Ground-state bootstrap of a loop of three Josephson junctions

Superconducting islands 1 and 2 and the ground, 0, are joined by the junctions 1–0 (area 2), 1–2 (flux phase π) and 2–0. A junction of the default area, 1, has capacitance C and Josephson energy 4, in units of e²/2C. H = 4nᵀc⁻¹n + V, where c is the capacitance matrix in units of C, nⱼ = −i ∂/∂φⱼ counts Cooper pairs, with no cut-off, and
  V = −8 cos φ₁ − 4 cos φ₂ + 4 cos(φ₁ − φ₂).
Bound the ground energy E₀ on both sides.

Bounds, including derived ones, are rounded outwards (lower ones down, upper ones up). Gaps and growth factors come from the printed numbers.

Here c = [3, −1; −1, 2], so the charging energy is 1.6n₁² + 1.6n₁n₂ + 2.4n₂². The ground state is invariant under (φ₁, φ₂) → (−φ₁, −φ₂). For an angle θ, write i[H, θ] = 2κm with [θ, m] = i, and V′ = i[m, V]. The stationarity of m sin tθ is the recursion 2κt⟨m cos tθ m⟩ = ⟨V′ sin tθ⟩ − ½κt³⟨cos tθ⟩. For instance, at t = 1:
  θ = φ₁: κ = 1.6, m = n₁ + 0.5n₂, V′ = 8 sin φ₁ + 2 sin φ₂ − 2 sin(φ₁ − φ₂)
    ⟨m cos θ m⟩ = (20 − 4⟨cos φ₁⟩ − 5⟨cos φ₂⟩ − 20⟨cos 2φ₁⟩ − 5⟨cos(φ₁ + φ₂)⟩ + 5⟨cos(φ₁ − φ₂)⟩ + 5⟨cos(2φ₁ − φ₂)⟩)/16
  θ = φ₁ − φ₂: κ = 2.4, m = (n₁ − 2n₂)/3, V′ = (8 sin φ₁ − 8 sin φ₂ − 12 sin(φ₁ − φ₂))/3
    ⟨m cos θ m⟩ = (−15 + 10⟨cos φ₁⟩ + 10⟨cos φ₂⟩ − 9⟨cos(φ₁ − φ₂)⟩ − 10⟨cos(2φ₁ − φ₂)⟩ − 10⟨cos(φ₁ − 2φ₂)⟩ + 15⟨cos(2φ₁ − 2φ₂)⟩)/36
  θ = φ₂: κ = 2.4, m = (n₁ + 3n₂)/3, V′ = (8 sin φ₁ + 12 sin φ₂ + 8 sin(φ₁ − φ₂))/3
    ⟨m cos θ m⟩ = (15 − 10⟨cos φ₁⟩ − 9⟨cos φ₂⟩ − 10⟨cos(φ₁ + φ₂)⟩ + 10⟨cos(φ₁ − φ₂)⟩ − 15⟨cos 2φ₂⟩ + 10⟨cos(φ₁ − 2φ₂)⟩)/36

For a real periodic F, H is the local energy ε = (H exp F)/exp F plus a positive form in the operators ∂ⱼ − ∂ⱼF. Take
  F = 1.4 cos φ₁ + 0.6 cos φ₂ − 0.6 cos(φ₁ − φ₂)
  ∂₁F = −1.4 sin φ₁ + 0.6 sin(φ₁ − φ₂)
  ∂₂F = −0.6 sin φ₂ − 0.6 sin(φ₁ − φ₂)
  ε = −2.432 − 5.184 cos φ₁ − 1.888 cos φ₂ + 1.568 cos 2φ₁ + 0.672 cos(φ₁ + φ₂) + 1.888 cos(φ₁ − φ₂) + 0.432 cos 2φ₂ − 0.672 cos(2φ₁ − φ₂) − 0.576 cos(φ₁ − 2φ₂) + 0.432 cos(2φ₁ − 2φ₂)
A sum of squares proves ε ≥ −6.37, so E₀ ≥ −6.37. With more harmonics,
  F = 1.68 cos φ₁ + 0.61 cos φ₂ − 0.06 cos 2φ₁ − 0.01 cos(φ₁ + φ₂) − 0.61 cos(φ₁ − φ₂) + 0.01 cos(2φ₁ − φ₂)
  ε = −3.16304 − 4.35504 cos φ₁ − 1.67296 cos φ₂ + 1.86416 cos 2φ₁ + 0.70528 cos(φ₁ + φ₂) + 1.67296 cos(φ₁ − φ₂) + 0.4514 cos 2φ₂ − 0.32272 cos 3φ₁ − 0.09888 cos(2φ₁ + φ₂) − 0.70528 cos(2φ₁ − φ₂) − 0.01952 cos(φ₁ + 2φ₂) − 0.5952 cos(φ₁ − 2φ₂) + 0.01152 cos 4φ₁ + 0.00288 cos(3φ₁ + φ₂) + 0.09888 cos(3φ₁ − φ₂) + 0.00028 cos(2φ₁ + 2φ₂) + 0.4514 cos(2φ₁ − 2φ₂) − 0.00288 cos(4φ₁ − φ₂) − 0.01952 cos(3φ₁ − 2φ₂) + 0.00028 cos(4φ₁ − 2φ₂)
Now ε ≥ −6.24, so E₀ ≥ −6.24.

At level L, an operator O combines products of up to L of V's exponentials, and of up to L − 1 with one nⱼ. Every state has ⟨O†O⟩ ≥ 0, and the ground state is stationary and has ⟨O†[H, O]⟩ ≥ 0 too. The least and greatest ⟨H⟩ that they allow bound E₀, by exactly checked semidefinite duals. The gap is from the lower bound to the best trial energy, relative to the zero-point energy, E₀ − min V ≈ 3.01.

L | operators | lower, from ⟨O†O⟩ alone | lower | upper | gap | seconds
1 | 9 | −6.53 | −6.27 | none | 0.094 | 0.07
2 | 33 | −6.007 | −5.9900 | −4.98 | 0.0014 | 0.4
3 | 75 | −5.9891 | −5.986013 | −5.45 | 2.7×10⁻⁵ | 5
4 | 135 | −5.98687 | −5.9859336 | −5.50 | 9.0×10⁻⁷ | 36

Trial states give E₀ ≤ −5.66 (a product state) and E₀ ≤ −5.9859309 (all |nⱼ| ≤ 15). The bootstrap's upper bound can't pass about −5.54, the ground energy with n shifted by (0, 0.5), whose commutators are the same. With constraints left out at level 2:

restriction | lower | distance from the best trial energy grows by
no exponential multiplies an nⱼ | −6.034 | ×12
only multiples of one term's angle | −5.9934 | ×1.8
no product of two exponentials | −6.018 | ×7.9
no new operator uses φ₁ − φ₂ | −6.003 | ×4.2
no new operator uses φ₂ | −6.003 | ×4.2

The constraints bound other means too. The last two columns are uncertified.

mean of | certified at level 2, with ⟨H⟩ ≤ the trial energy | an optimum of ⟨O†O⟩ ≥ 0 at level 1 | product state
cos φ₁ | [0.7884, 0.7941] | 0.76 | 0.83
cos(φ₁ − φ₂) | [−0.134, −0.086] | −0.19 | 0.22
cos φ₂ | [0.086, 0.134] | 0.19 | 0.27
n₁² | [0.684, 0.707] | 0.56 | 0.67
n₁n₂ | [−0.046, −0.026] | −0.054 | 0 within 10⁻⁴
n₂² | [0.065, 0.077] | 0.11 | 0.037

O = −0.9 sin φ₁ + sin φ₂ − sin(φ₁ − φ₂) has zero mean, ⟨O[H, O]⟩ ≤ 4.24 and ⟨O²⟩ ≥ 2.71, so E₁ − E₀ ≤ 1.565 (diagonalization gives 1.428). With a flux phase of 0 on junction 1–2 instead, level 2 and a trial state put E₀ in [−10.6214, −10.6164], lower by at least 4.63. With a flux phase of π/2 on junction 1–2 instead, level 2 and a trial state put E₀ in [−9.1143, −9.1102], lower by at least 3.12. The harmonic approximation min V + ½Σω, with min V ≈ −9 and ω ≈ 2.83, 4.90, gives −5.135, which is provably too high.